Local-energy lower bounds in the M = 0⁻ sector of charges −3, −1, +4 with masses 3, 1, 2 in a plane

Particles 1, 2 and 3 have charges −3, −1, +4 and masses 3, 1, 2, and move in a continuous plane, with 1/r potentials. With ħ = 1,
H = p₁²/6 + p₂²/2 + p₃²/4 − 12/r₁ − 4/r₂ + 3/r₁₂,
where r₁ and r₂ are measured from particle 3 and p₃ = −p₁ − p₂.
The M = 0⁻ sector has angular momentum 0 and odd parity under reflection. It has no s orbitals, so its continuum starts at E∞ = −38.4, the 2p energy of the pair (1, 3), whose reduced mass is 1.2. Bound the bottom E₁ of its spectrum from below without knowing any higher level, with gaps relative to the binding energy B = E∞ − E₁.

Bounds and the final range are rounded outwards (lower ends down, upper ends up). Gaps come from the printed numbers.

Barta's inequality. Every function of the sector is A times a function of r₁, r₂, r₁₂, with A = x₁y₂ − y₁x₂. Take φ = N exp(−S) with N = A, which needn't be normalizable. Writing ψ = φf gives ⟨H⟩ = ∫ |φ|² Σᵢ|∇ᵢf|²/(2mᵢ) + ⟨Hφ/φ⟩, so E₁ is at least the infimum of the local energy Hφ/φ = V + Σᵢ(ΔᵢS − |∇ᵢS|² + 2∇ᵢS·∇ᵢN/N)/(2mᵢ), as the kinetic energy annihilates N. The poles of the potential V cancel if S's slope in each distance is exactly that pair's reduced mass times its attraction, divided by ½ (in a plane) plus the order of N's zero where that pair meets, here 1.2 × 12/1.5, (2/3) × 4/1.5 and −0.75 × 3/1.5. That gives S₀ = 9.6r₁ + (16/9)r₂ − 1.5r₁₂ and, with θᵢ the angle at particle i,
Hφ/φ = −11413/270 + 4.8 cos θ₁ + (8/3) cos θ₂ − (128/15) cos θ₃.
This is least on a straight line, since a stationary triangle would need all three cosines' coefficients to share a strict sign. With particle 1, 2 or 3 in the middle it is −14293/270, −13141/270 or −7093/270, so E₁ ≥ −14293/270. Dropping the repulsion and p₃² gives −896/9, which is worse. From above, 111 Hylleraas terms give E₁ ≤ −38.584932, which sets the scale B ≈ 0.1849.

Cubic corrections. Take S = S₀ + P/(ℓ² + r₁² + r₂²) with ℓ = 0.3, where the cubic P leaves those slopes unchanged wherever two particles meet. Hφ/φ is concave in P, so the best P solves a convex problem. Its terms were dropped one at a time, always the one least missed on a sample of triangles. The table admits them in the reverse order, and gives the best bound so far:
term added | E₁ ≥ | gap/B
r₂(r₁² − r₁₂²) | −14293/270 | 78
r₂² | −52.4 | 75
[r₁r₂(r₁ + r₂ − r₁₂) + r₁₂(r₁² + r₂²)/2] | −50.8 | 66
r₁³ | −44.17 | 30
r₁(r₂² − r₁₂²) | −43.55 | 27
r₂³ | −42.64 | 22
r₁₂³ | −40.35 | 9.5
r₁² | −39.498 | 4.9
r₁₂² | −39.132 | 3.0
r₁₂(r₁² − r₂²) | −39.129 | 2.9
With all the terms, ℓ = 0.5 gives −39.511, ℓ = 1 gives −40.95 and ℓ = 3 gives −45.67.

Certificates. Clearing denominators turns Hφ/φ − E into a polynomial of degree 11, and its Bernstein coefficients are checked to be nonnegative on boxes of size and shape that cover all triangles, however large. With P's coefficients rounded, which can cost a little,
P = 0.176r₂² − 2.53r₁³ − 1.27r₂(r₁² − r₁₂²) + 0.889[r₁r₂(r₁ + r₂ − r₁₂) + r₁₂(r₁² + r₂²)/2] proves E₁ ≥ −44.19;
P = 0.2r₂² − 2.5r₁³ − 0.42r₂³ − 0.86r₁(r₂² − r₁₂²) − 0.97r₂(r₁² − r₁₂²) + 1.4[r₁r₂(r₁ + r₂ − r₁₂) + r₁₂(r₁² + r₂²)/2] proves E₁ ≥ −42.72;
P = 0.6405r₁² + 0.2571r₂² − 2.561r₁³ − 0.9728r₂³ − 0.7424r₁₂³ − 1.204r₁(r₂² − r₁₂²) − 1.767r₂(r₁² − r₁₂²) + 1.922[r₁r₂(r₁ + r₂ − r₁₂) + r₁₂(r₁² + r₂²)/2] proves E₁ ≥ −39.498. On a few triangles, the local energy of S₀ compares as follows with that for the last P, whose three parts use the unrounded slopes:
r₁, r₂, r₁₂ | Hφ/φ for S₀ | S's three slopes | V | terms linear in S | quadratic term | Hφ/φ
0.1, 0.2, 0.1 | −52.94 | 10.0, 1.86, −0.914 | −110.00 | 128.17 | −55.64 | −37.47
0.1, 0.2, 0.2 | −40.87 | 10.0, 2.17, −0.714 | −125.00 | 141.25 | −46.62 | −30.37
0.2, 0.1, 0.1 | −48.67 | 9.28, 2.04, −0.994 | −70.00 | 82.08 | −48.13 | −36.05
0.2, 1, 1 | −40.03 | 9.54, 0.767, 0.627 | −61.00 | 61.42 | −39.63 | −39.21
0.3, 0.4, 0.5 | −37.26 | 8.78, 1.85, 0.0318 | −44.00 | 42.21 | −34.78 | −36.57
0.4, 0.5, 0.1 | −52.94 | 8.70, 1.61, −0.979 | −8.00 | 15.55 | −42.42 | −34.87
0.5, 0.2, 0.4 | −44.21 | 7.47, 2.35, −0.199 | −36.50 | 43.43 | −32.79 | −25.86
0.6, 0.8, 1 | −37.26 | 7.97, 1.62, 0.411 | −22.00 | 19.00 | −29.75 | −32.75

What holds the cubic bound down at ℓ = 0.3. The dual optimum (uncertified) is a distribution over the triangles where Hφ/φ is least. Each row merges nearby triangles and shows the heaviest:
weight | r₁, r₂, r₁₂
56% | infinitely large, as ≈ 0 : 1.00 : 1.00 (flat)
34% | 0.187, 0.683, 0.721
4% | infinitely large, as 1.00 : 1.00 : ≈ 0 (flat)
3% | 0.161, 0.222, 0.061 (flat)
2% | 0.129, 0.356, 0.227 (flat)
1% | all others

Higher degrees. Take S = S₀ + P/(ℓ² + r₁² + r₂²)ⁿ, with P of degree 2n + 1 and ℓ from a coarse scan:
n | coefficients | ℓ | E₁ ≥ | gap/B | seconds
1 | 10 | 0.3 | −39.129 | 2.9 | 2
2 | 40 | 0.3 | −38.59489 | 0.054 | 20
3 | 98 | 0.4 | −38.585876 | 0.0051 | 80
So −38.585876 ≤ E₁ ≤ −38.584932. The binding energy lies between 0.184932 and 0.185876.